Is there a bond in the 6hσ state of LiH³⁺?

An electron in ℝ³ has H = −½Δ − 3/r_A − 1/r_B in atomic units, with A and B fixed R apart. In ξ = (r_A+r_B)/R and η = (r_B−r_A)/R, the level that becomes 6h in the united atom, 6hσ, has axial angular momentum m = 0, no node in ξ and 5 nodes in η. With its energy E(R), does W = E + 3/R have a well, or dip under its limit at infinite R?

Bounds are rounded outwards (lower ones down, upper ones up), with the well's depth rounded down and distances after "good to" up. The percentage comes from the printed numbers.

The levels 1sσ, 2pσ, … differ only in η nodes and never cross. At large R the first 5 go to A's n = 1 to 4 and B's n = 1, so 6hσ ends at −9/50 on A, with n = 5 and parabolic numbers n₁ = 0, n₂ = 4. There W ≈ −9/50 + 2/R − 10/R² − 100/R³ (uncertified), which repels at long range through the charges 1 and 2 of the fragments.

With E = −2p²/R², 2r_Ar_B(H−E) is the sum of X = −∂(ξ²−1)∂ + p²(ξ²−1) − 4Rξ on ξ > 1 and Y = −∂(1−η²)∂ + p²(1−η²) − 2Rη on |η| < 1. X's lowest eigenvalue α and Y's sixth β grow with p and cancel at the level, so 6hσ lies above a trial energy exactly when α + β > 0 there. On Laguerre and Legendre series, X and Y are diagonal plus a sum of squares. Dropping the squares beyond a cut gives exact floors under α and β, and zeroing the coefficients beyond it gives ceilings.
An uncertified scan of the curve suggests three distances, and their energies the trial value W = −0.15, where p² = 1.5R + 0.075R²:
R = 15, p² ≈ 39.375: α ≥ −52 and β ≥ 53, so α + β ≥ 1.
R = 20, p² ≈ 60.000: α ≤ −69.3 and β ≤ 68.8, so α + β ≤ −0.5.
R = 25, p² ≈ 84.375: α ≥ −86.8 and β ≥ 87.4, so α + β ≥ 0.6.
So W is under −0.15 at 20 but above it at 15 and 25, and has a minimum between. Shorter cuts at N Laguerre and L Legendre terms show how many that takes:
N | L | W(15) ≥ | W(20) ≤ | W(25) ≥ | well? | time
2 | 7 | −0.4112 | −0.1071 | −1.2537 | undecided | 6 ms
2 | 9 | −0.1512 | −0.1437 | −0.4388 | undecided | 6 ms
2 | 11 | −0.1376 | −0.1524 | −0.2413 | undecided | 6 ms
2 | 13 | −0.1343 | −0.1537 | −0.1493 | yes | 6 ms
3 | 15 | −0.1289 | −0.1539 | −0.1466 | yes | 7 ms

Closer triples narrow it. W(20) is at least 0.00042 under W(19) and 0.00066 under W(21). W(19.8) is at least 2.8×10⁻⁵ under W(19.6) and 1.8×10⁻⁵ under W(20). W(19.82) is at least 2.2×10⁻⁷ under W(19.8) and 2.4×10⁻⁷ under W(19.84). So a minimum lies within 0.02 of 19.82, where W ≤ −0.1539.

Here are more enclosures along 6hσ. The kinetic energy T, and W's slope, which the virial theorem gives as −(W+T)/R from unrounded values, are uncertified.
R | E | W + 9/50 | T | slope
12 | [−0.315, −0.314] | [0.115, 0.116] | 0.439 | −0.031
16 | [−0.328, −0.327] | [0.039, 0.041] | 0.284 | −0.0090
20 | [−0.304, −0.303] | [0.026, 0.027] | 0.150 | 0.00020
25 | [−0.267, −0.266] | [0.033, 0.034] | 0.0994 | 0.0019
32 | [−0.231, −0.230] | [0.042, 0.044] | 0.108 | 0.00089
34.5 | [−0.223, −0.222] | [0.043, 0.045] | 0.136 | −4×10⁻⁵
50 | [−0.206, −0.205] | [0.034, 0.035] | 0.173 | −0.00057

To cover the gaps between these points, note that the product RE falls as R grows, with slope −T. So a floor under E at R keeps W ≥ −0.17 inwards as far as (RE + 3)/(−0.17):
E(34.5) ≥ −0.223 gives RW ≥ −4.6935, good to 27.7.
E(27.7) ≥ −0.251 gives RW ≥ −3.9527, good to 23.3.
E(23.3) ≥ −0.279 gives RW ≥ −3.5007, good to 20.6.
E(20.6) ≥ −0.3 gives RW ≥ −3.18, good to 18.8.
E(18.8) ≥ −0.313 gives RW ≥ −2.8844, good to 17.
E(17) ≥ −0.324 gives RW ≥ −2.508, good to 14.8.
E(14.8) ≥ −0.329 gives RW ≥ −1.8692, good to 11.
E(11) ≥ −0.303 gives RW ≥ −0.333, good to 2.
E(2) ≥ −0.224 gives RW ≥ 2.552, good to 0.
That is 9 steps. W ≥ −0.157 takes 20 steps (0.1 s). W ≥ −0.1545 takes 46 steps (0.3 s).

So the least W for R ≤ 34.5 is in [−0.1545, −0.1539], a gap of 3.2% of the depth 0.0188 that comes next. Leaving the well outwards costs at least 0.0188 hartree, as W(34.5) ≥ −0.1351. Its bottom is at least 0.025 above −9/50, so this well is only metastable.